Gap of a frustration-free condensate with 3 modes

N bosons with annihilators a, b, c have the Hamiltonian H/N, where H = 3B₁†B₁ + 2B₂†B₂ + 2B₃†B₃ and
B₁ = a² − ac
B₂ = ab − bc
B₃ = b² − c²
Bound the least nonzero level Δ as N → ∞.

All bounds are rounded outwards (lower ones down, upper ones up). The percentage width comes from the printed bounds.

H is a sum of positive terms hᵢⱼ, one for each pair of particles. On monomials in the creation operators it acts by differentiation, and is an integer matrix. Two particles: H = [[6,−3], [−6,3]] on a²,ac; H = [[2,−2], [−2,2]] on ab,bc; H = [[4,−4], [−4,4]] on b²,c². So a pair term has norm 9.

Upper bounds. A condensate φ on which every B vanishes has zero energy. Move one boson to an eigenvector of the weighted sum of ∇B∇Bᵀ/|φ|². That state is an eigenstate of H/N up to an error of order 1/√N, so each nonzero eigenvalue x is at least Δ. For example, by amplitudes a:b:c,
1:1:1 has [[5,0,−5], [0,8,−8], [−5,−8,13]]/3, x(x − 2)(3x − 20) = 0, so Δ ≤ 2.

Lower bounds. H² sums products of pair terms that coincide (≥ 0), share one particle (T) or are disjoint (R ≥ 0). If T + tR ≥ κH for n particles and some fixed t, averaging over the n-subsets of N particles gives T + tR(n − 3)/(N − 3) ≥ κH(N − 2)/(n − 2). For large N the left side is at most H², so Δ ≥ κ/(n − 2). For n = 3, κ is the least generalized eigenvalue away from the zero mode. On the classes of connected states on which H acts:
a³,a²c,ab²,ac²,b²c,c³: H = [[18,−6,0,0,0,0], [−18,12,0,−6,0,0], [0,0,8,−4,−4,0], [0,−6,−4,10,0,0], [0,0,−4,0,8,−12], [0,0,0,0,−4,12]], T = [[270,−126,0,36,0,0], [−378,180,24,−78,0,0], [0,24,48,−40,−48,48], [108,−78,−40,66,16,0], [0,0,−48,16,80,−144], [0,0,16,0,−48,96]], κ⁵ − 30κ⁴ + 201κ³ + 668κ² − 7008κ + 6912 = 0, κ = −5.491
a²b,abc,b³,bc²: H = [[10,−5,0,0], [−10,7,0,−4], [0,0,12,−4], [0,−2,−12,8]], T = [[80,−50,0,20], [−100,64,48,−44], [0,8,96,−48], [20,−22,−144,72]], (κ − 8)(κ² − 10κ − 10) = 0, κ = 5 − √35
That proves nothing.
For n = 4, t = 1, κ is the least generalized eigenvalue away from the zero mode. On the classes of connected states on which H acts:
the 9 states connected to a⁴: κ = −3.697
a³b,a²bc,ab³,abc²,b³c,bc³: H = [[24,−8,0,0,0,0], [−24,18,0,−10,0,0], [0,0,18,−4,−6,0], [0,−10,−12,16,0,−6], [0,0,−6,0,18,−12], [0,0,0,−2,−12,18]], T + R = [[582,−274,0,80,0,0], [−822,484,120,−270,0,60], [0,40,288,−104,−192,96], [240,−270,−312,306,144,−180], [0,0,−192,48,384,−336], [0,20,96,−60,−336,360]], 12κ⁵ − 943κ⁴ + 25955κ³ − 289752κ² + 1043136κ + 717312 = 0, κ = −0.5869
That proves nothing.

Lower bounds on Δ as n grows. Knabe's version uses only the n-particle gap ε and the pair term's norm, and the other columns are κ/(n − 2):
n | largest matrix | gap ε of H ≥ | Knabe (ε − 9)/(n − 2) | t = 0 | t = 1 | t = 100 | seconds
3 | 6 | 1.921 | none | fails (≈ −5.5) | fails (≈ −5.5) | fails (≈ −5.5) | 0.02
4 | 9 | 3.937 | none | fails (≈ −2.6) | fails (≈ −1.8) | 0.0468 | 0.02
5 | 12 | 5.978 | none | fails (≈ −1.5) | fails (≈ −0.54) | 1.83 | 0.02
7 | 20 | 10.23 | 0.246 | fails (≈ −0.46) | 0.581 | 1.955 | 0.02
10 | 36 | 16.49 | 0.936 | 0.196 | 1.16 | 1.979 | 0.03
15 | 72 | 26.57 | 1.35 | 0.629 | 1.49 | 1.988 | 0.06
25 | 182 | 46.6 | 1.63 | 0.933 | 1.71 | 1.9939 | 0.3

So 1.9939 ≤ Δ ≤ 2, a width of 0.31% of the upper bound. A worst state (uncertified) at n = 25, t = 100 has mean composition 34:34:32%, against 33:33:33% (100% in all before rounding) for the best condensate above.